Ising network of six spins with a mode that stretches one bond and shortens another

With Pauli matrices X, Y, Z, and no cut-off on the quanta, whose energy is the unit,
H = h + a†a + gV(a + a†), g = 1,
h = 0.5(X₁ + X₂ + X₃ + X₄ + X₅ + X₆) + 0.25(Z₁Z₂ + Z₁Z₃ + Z₁Z₄ + Z₁Z₆ + Z₂Z₃ + Z₂Z₄ + Z₂Z₅ + Z₂Z₆ + Z₃Z₄ + Z₃Z₅ + Z₄Z₅ + Z₄Z₆ + Z₅Z₆),
V = −Z₂Z₃ + Z₃Z₄.
Enclose the lowest energy E.

Bounds are rounded outwards (lower ones down, upper ones up). Gaps come from the printed numbers.

h has the lowest level −3.264. With |A|² = A†A, dropping |a + gV|² leaves h − V² ≥ −6.603, where
V² = 2 − 2Z₂Z₄.
The bound ignores the commutators
C = [h, V] = i(Y₂Z₃ + Z₂Y₃ − Y₃Z₄ − Z₃Y₄),
D = [V, C] = −2(X₂ + X₄) − 4X₃ + 4Z₂X₃Z₄,
C†C = 4 + 2(X₂X₃ − Y₂Y₄ − Z₂Z₄ + X₃X₄).

Eigenstates have ⟨[H, Va]⟩ = ⟨(C − V)a − gV²⟩ = 0. Adding cg times this and its adjoint turns the square into |a + g(1 − c)V − gcC|², and leaves h − g²[(1 + c²)V² − c(1 − c)D + c²C†C]. Its lowest level, a lower bound on E for any c, is at least −6.439 at c = 0.02, −6.364 at 0.03, −6.231 at 0.05, −6.289 at 0.1 and −6.675 at 0.15 (near the best of eleven values tried, 30 ms in all). For c = 0.05 the operator is
h − 1.0025V² + 0.0475D − 0.0025C†C = −2.015 + 0.5(X₁ + X₅ + X₆) + 0.405(X₂ + X₄) + 0.31X₃ + 0.25(Z₁Z₂ + Z₁Z₃ + Z₁Z₄ + Z₁Z₆ + Z₂Z₃ + Z₂Z₅ + Z₂Z₆ + Z₃Z₄ + Z₃Z₅ + Z₄Z₅ + Z₄Z₆ + Z₅Z₆) − 0.005(X₂X₃ − Y₂Y₄ + X₃X₄) + 2.26Z₂Z₄ + 0.19Z₂X₃Z₄.

The adiabatic bound works with the coordinate q = (a + a†)/2 instead. The zero-point energy of an oscillator of frequency κ gives a†a ≥ (1 − κ²)q² − (1 − κ)/2, and what is left can be minimized at each q. The lowest level of h + 2qV is concave in q, so it lies above its chords, and its slope is at most 4 in size. At q = 0, ±0.4, …, ±2.4 it is at least −3.265, −3.969, −5.367, −6.898, −8.464, −10.043, −11.63. With κ = 0.05 the worst piece is −2.148 − 3.9475q + 0.9975q² − 0.475, at q ≈ 1.979, so E ≥ −6.529. A finer and wider grid gives −6.529 at κ = 0.05, and a coherent state at q = 2 gives E ≤ −6.042.

Ritz gives −4.033 with 1 quantum, −4.648 with 2, −5.465 with 4, −5.993 with 8 and −6.0494485 with 16. From below, E ≥ x if every 64×64 pivot Fₙ = h + n − x − (n + 1)g²VFₙ₊₁⁻¹V is positive, where a completed square shows Fₙ ≥ n/2 for large n. With that and Ritz at 35 quanta, E is in [−6.0494580, −6.0494579] (0.2 s). Relative to the shift from h's level (≈ 2.79) the gaps are 20% (square), 6.5% (commutator) and 17% (adiabatic).

uncertified means | h | V² | D | C†C
lowest level at c = 0 | −2.78 | 3.82 | 8.70 | 5.53
at c = 0.05 | −2.72 | 3.85 | 7.70 | 5.24
Ritz state, with ⟨a†a⟩ ≈ 3.9 | −2.14 | 3.96 | 1.14 | 6.29

As g varies, with the lower bounds on the left:
g | square | commutator (c) | adiabatic (κ) | E | coherent state
0.25 | −3.408 | −3.350 (0.25) | −3.355 (0.82) | [−3.318, −3.317] | −3.264
0.5 | −3.926 | −3.673 (0.25) | −3.740 (0.3) | [−3.552, −3.551] | −3.330
0.75 | −4.975 | −4.512 (0.15) | −4.831 (0.1) | [−4.397, −4.396] | −4.358
1 | −6.603 | −6.231 (0.05) | −6.529 (0.05) | [−6.050, −6.049] | −6.042
1.5 | −11.491 | −11.051 (0.03) | −11.496 (0.05) | [−11.000, −10.999] | −10.998
2 | −18.447 | −18.100 (0.02) | −18.484 (0) | [−17.984, −17.983] | −17.983